A donor with 43 nuclei, in a field

An electron spin 1/2 has H = 700 Sᶻ + Σ A S·I (model values, MHz) with 1 × ²⁰⁹Bi (I = 9/2, A = 60), 2 × ²⁹Si (I = 1/2, A = 30), 4 × ²⁹Si (I = 1/2, A = 15), 12 × ²⁹Si (I = 1/2, A = 3) and 24 × ²⁹Si (I = 1/2, A = 1). Bound the lowest energy E at M = Sᶻ + Σ Iᶻ = −10, 0 and 18.

Bounds are rounded outwards (lower ones down, upper ones up), and the pieces' minima and the coefficients in Hψ/ψ are rounded down. Gains and percentages come from the printed bounds.

A star of bonds has no sign problem, so by Perron–Frobenius each group's total spin K is maximal in the lowest state, K = (9/2, 1, 2, 6, 12). Give each a piece A S·K + βSᶻ − μm, with m = Sᶻ + Kᶻ. These sum to H − μM if Σβ = 700 + 4μ, and then E ≥ μM + the sum of their minima. Their lower Breit–Rabi levels are −A/4 − μm − ½√(A²(K+½)² + 2Aβm + β²), or AK/2 ± β/2 − μm in the stretched states m = ±(K+½). With μ = 0, β = (436, 144, 91, 22, 7) gives E ≥ −364.778 − 89.782 − 62.449 − 20.689 − 9.819 = −547.517 at every M.

Barta's bound is E ≥ min Hψ/ψ for any ψ > 0, with the off-diagonal elements made negative. View a group as 2K qubits with n up, and take ψ = Π zⁿ. To the diagonal energy, flip-flops add −Σ|A|z(2K − n)/2 with the electron up, and −Σ|A|n/(2z) with it down.

M = −10. The basis state Sᶻ = −1/2, Kᶻ = (9/2, 1, 2, −5, −12) gives E ≤ −(700 + 60×9/2 + 30×1 + 15×2 − 3×5 − 1×12)/2 = −501.5. With μ = −2 the minima are:
  A = 60, β = 403, at m = 4: −15 + 8 − ½√(300² + 193440 + 403²) ≥ −340.860
  A = 30, β = 137, at m = 1/2: −7.5 + 1 − ½√(45² + 4110 + 137²) ≥ −85.406
  A = 15, β = 84, at m = 3/2: −3.75 + 3 − ½√(37.5² + 3780 + 84²) ≥ −56.073
  A = 3, β = 54, at m = −11/2: −0.75 − 11 − ½√(19.5² − 1782 + 54²) ≥ −31.207
  A = 1, β = 14, at m = −25/2 (stretched): 6 − 7 − 25 ≥ −26.000
So E ≥ −340.860 − 85.406 − 56.073 − 31.207 − 26.000 + 20 = −519.546. With z = (2.4, 2.4, 2.4, 0.69, 0.16), Hψ/ψ is at least:
  electron up, Σn = 15: −636.34 + 102n₁ + 51n₂ + 25.5n₃ + 2.535n₄ + 0.58n₅, least at (0, 0, 0, 0, 15): −627.64
  electron down, Σn = 16: −170 − 42.5n₁ − 21.25n₂ − 10.625n₃ − 3.674n₄ − 3.625n₅, least at (9, 2, 4, 1, 0): −641.174
So E ≥ −641.174 by Barta. Diagonalizing 2651 states certifies [−510.4808, −510.4807], with ⟨Kᶻ⟩ ≈ (4.49, 1.00, 2.00, −5.00, −12.00).

M = 0. The basis state Sᶻ = −1/2, Kᶻ = (9/2, 1, 2, 5, −12) gives E ≤ −(700 + 60×9/2 + 30×1 + 15×2 + 3×5 − 1×12)/2 = −516.5. With μ = −1 the minima are:
  A = 60, β = 414, at m = 4: −15 + 4 − ½√(300² + 198720 + 414²) ≥ −350.160
  A = 30, β = 139, at m = 1/2: −7.5 + 0.5 − ½√(45² + 4170 + 139²) ≥ −86.869
  A = 15, β = 87, at m = 3/2: −3.75 + 1.5 − ½√(37.5² + 3915 + 87²) ≥ −59.018
  A = 3, β = 33, at m = 9/2: −0.75 + 4.5 − ½√(19.5² + 891 + 33²) ≥ −20.542
  A = 1, β = 23, at m = −25/2 (stretched): 6 − 11.5 − 12.5 ≥ −18.000
So E ≥ −350.160 − 86.869 − 59.018 − 20.542 − 18.000 = −534.589. With z = (2.4, 2.4, 2.4, 2.4, 1), Hψ/ψ is at least:
  electron up, Σn = 25: −677.2 + 102n₁ + 51n₂ + 25.5n₃ + 5.1n₄ + n₅, least at (0, 0, 0, 1, 24): −648.1
  electron down, Σn = 26: −170 − 42.5n₁ − 21.25n₂ − 10.625n₃ − 2.125n₄ − n₅, least at (9, 2, 4, 11, 0): −660.875
So E ≥ −660.875 by Barta. Diagonalizing 3888 states certifies [−525.2265, −525.2264], with ⟨Kᶻ⟩ ≈ (4.49, 1.00, 2.00, 5.00, −12.00).

M = 18. The basis state Sᶻ = −1/2, Kᶻ = (9/2, 1, 2, 6, 5) gives E ≤ −(700 + 60×9/2 + 30×1 + 15×2 + 3×6 + 1×5)/2 = −526.5. With μ = −0.4 the minima are:
  A = 60, β = 418.4, at m = 4: −15 + 1.6 − ½√(300² + 200832 + 418.4²) ≥ −354.681
  A = 30, β = 140, at m = 1/2: −7.5 + 0.2 − ½√(45² + 4200 + 140²) ≥ −87.651
  A = 15, β = 86, at m = 3/2: −3.75 + 0.6 − ½√(37.5² + 3870 + 86²) ≥ −59.436
  A = 3, β = 21, at m = 11/2: −0.75 + 2.2 − ½√(19.5² + 693 + 21²) ≥ −18.007
  A = 1, β = 33, at m = 13/2: −0.25 + 2.6 − ½√(12.5² + 429 + 33²) ≥ −18.109
So E ≥ −354.681 − 87.651 − 59.436 − 18.007 − 18.109 − 7.2 = −545.084. With z = (3.73, 8.45, 17.9, 93.5, 283), Hψ/ψ is at least:
  electron up, Σn = 43: −6706.6 + 141.9n₁ + 141.75n₂ + 141.75n₃ + 141.75n₄ + 142n₅, least at (9, 2, 4, 12, 16): −606
  electron down, Σn = 44: −170 − 38.043n₁ − 16.776n₂ − 7.919n₃ − 1.517n₄ − 0.502n₅, least at (9, 2, 4, 12, 17): −604.353
So E ≥ −606 by Barta. Diagonalizing 580 states certifies [−535.0688, −535.0687], with ⟨Kᶻ⟩ ≈ (4.49, 1.00, 2.00, 6.00, 5.00).

Each bound's distance from the upper end of E's enclosure, relative to that end's gain below the basis state. The last two bounds optimize a log ψ that is quadratic in the n's:
M | gain | pieces | Barta | quadratic, lower | quadratic, upper
−10 | 8.9807 | 101% | 1455% | −514.01 (39%) | −510.4796 (0.012%)
0 | 8.7264 | 107% | 1554% | −528.62 (39%) | −525.2260 (<0.01%)
18 | 8.5687 | 117% | 828% | −537.25 (25%) | −535.0658 (0.034%)